Effective mass along ∇x from the ground state's density, in a face-centred cubic lattice with space group Fm3̄m

In the infinite continuum, H = −∇² + (∇²√ρ)/√ρ has ground state √ρ, where

ρ = 1 − 0.2 C₁
C₁ = cos 3x cos 3y cos z + cyclic

For small k along ∇x the lowest band is φ|k|². Bound φ = m/m*, which is also a mean-field condensate's superfluid fraction at this density. “+ cyclic” adds the two images, under x → y → z → x, of all the terms before it in its sum.

Bounds are rounded outwards (lower ones down, upper ones up). Percentages come from the printed numbers.

For periodic u, the state √ρ exp(iκ(x + u)) has energy κ²J, where J = ⟨ρ|∇(x + u)|²⟩ is a mean over the cell. The best u is exact to order κ², so φ = min J. Term by term, 0.4 ≤ ρ ≤ 1.6, so φ ≥ 0.4. By Cauchy–Schwarz, any conserved current also gives a lower bound. A uniform one gives φ ≥ 1/⟨1/ρ⟩ ≥ 0.98, and straight streamlines (Leggett) the mean of each line's harmonic mean, φ ≥ 0.98. At fixed x, ρ averages to 1, so no u(x) improves on φ ≤ 1.

Any u has a residual r = ∇·ρ∇(x + u), and correcting it would lower J by exactly ⟨r (−∇·ρ∇)⁻¹ r⟩. Replacing ρ there by its extremes puts the minimum between J − R/0.4 and J − R/1.6, where R = ⟨r (−∇²)⁻¹ r⟩. These 20 waves are needed, with −∇²f = tf:

wave | t | mean square
f₁ = sin 3x cos 3y cos z + sin 3x cos y cos 3z | 19 | 1/4
f₂ = sin x cos 3y cos 3z | 19 | 1/8
f₃ = sin 2x | 4 | 1/2
f₄ = sin 2x cos 2y + sin 2x cos 2z | 8 | 1/2
f₅ = sin 4x cos 2y + sin 4x cos 2z | 20 | 1/2
f₆ = sin 2x cos 4y + sin 2x cos 4z | 20 | 1/2
f₇ = sin 4x cos 4y + sin 4x cos 4z | 32 | 1/2
f₈ = sin 6x | 36 | 1/2
f₉ = sin 6x cos 2y + sin 6x cos 2z | 40 | 1/2
f₁₀ = sin 2x cos 6y + sin 2x cos 6z | 40 | 1/2
f₁₁ = sin 6x cos 2y cos 2z | 44 | 1/8
f₁₂ = sin 2x cos 6y cos 2z + sin 2x cos 2y cos 6z | 44 | 1/4
f₁₃ = sin 6x cos 4y cos 2z + sin 6x cos 2y cos 4z | 56 | 1/4
f₁₄ = sin 4x cos 6y cos 2z + sin 4x cos 2y cos 6z | 56 | 1/4
f₁₅ = sin 2x cos 6y cos 4z + sin 2x cos 4y cos 6z | 56 | 1/4
f₁₆ = sin 6x cos 4y cos 4z | 68 | 1/8
f₁₇ = sin 4x cos 6y cos 4z + sin 4x cos 4y cos 6z | 68 | 1/4
f₁₈ = sin 6x cos 6y + sin 6x cos 6z | 72 | 1/2
f₁₉ = sin 6x cos 6y cos 2z + sin 6x cos 2y cos 6z | 76 | 1/4
f₂₀ = sin 2x cos 6y cos 6z | 76 | 1/8

∇x·∇C₁ = −3 f₁ − f₂. So u = 0 has r = 0.6 f₁ + 0.2 f₂ and R = 0.6²×(1/4)/19 + 0.2²×(1/8)/19 ≈ 0.005000, giving 0.9875 ≤ φ ≤ 0.9969. Next vary u in f₁ and f₂.

−∇·(C₁∇f₁) = (1/2) f₄ + (5/4) f₅ + (5/4) f₆ + 2 f₇ + (9/2) f₈ + (5/2) f₉ + (11/2) f₁₁ + (11/4) f₁₂ + 7 f₁₃ + (7/2) f₁₄ + (7/2) f₁₅ + (17/2) f₁₆ + (17/4) f₁₇ + (9/2) f₁₈ + (19/4) f₁₉
−∇·(C₁∇f₂) = (1/4) f₃ − (1/2) f₄ + (5/4) f₅ − (5/4) f₆ + 2 f₇ + (5/2) f₁₀ − (11/4) f₁₂ + (7/2) f₁₄ − (7/2) f₁₅ + (17/4) f₁₇ + (19/4) f₂₀

With coefficients c₁ and c₂, J = 1 − 0.3 c₁ − 0.05 c₂ + 4.75 c₁² + 2.375 c₂². Near its minimum, u = 0.032 f₁ + 0.011 f₂ has J ≈ 0.995001 and
r = −0.008 f₁ − 0.009 f₂ + 0.00055 f₃ + 0.0021 f₄ + 0.01075 f₅ + 0.00525 f₆ + 0.0172 f₇ + 0.0288 f₈ + 0.016 f₉ + 0.0055 f₁₀ + 0.0352 f₁₁ + 0.01155 f₁₂ + 0.0448 f₁₃ + 0.0301 f₁₄ + 0.0147 f₁₅ + 0.0544 f₁₆ + 0.03655 f₁₇ + 0.0288 f₁₈ + 0.0304 f₁₉ + 0.01045 f₂₀.
Then R ≈ 6.26×10⁻⁵ (its largest parts being 18% from f₈, 14% from f₁₃ and 9.2% from f₁₈), so 0.99484 ≤ φ ≤ 0.99497. The best u has the symmetry of ∇x·∇ρ, and all such waves up to a cutoff give:

symmetrized waves in u | J ≤ | φ ≥ | φ ≤ | width/(1 − φ) | time
9 with t ≤ 19 | 0.99500 | 0.99485 | 0.99497 | 2.4% | 1 ms
20 with t ≤ 35 | 0.994992 | 0.994862 | 0.994960 | 1.9% | 1 ms
44 with t ≤ 59 | 0.994959 | 0.994908 | 0.994946 | 0.75% | 2 ms
99 with t ≤ 108 | 0.99493738 | 0.99493627 | 0.99493710 | 0.016% | 2 ms
223 with t ≤ 200 | 0.99493687 | 0.99493683 | 0.99493686 | 0.00059% | 17 ms

So 1.00508890 ≤ m*/m ≤ 1.00508894. Second order in ρ − 1 gives 1 − 0.005000, which is provably too high, by about 1.2% of 1 − φ.

Changing the modulation gives:

ρ | second order | certified φ
1 − 0.1 C₁ | 0.99875 | [0.99874, 0.99875]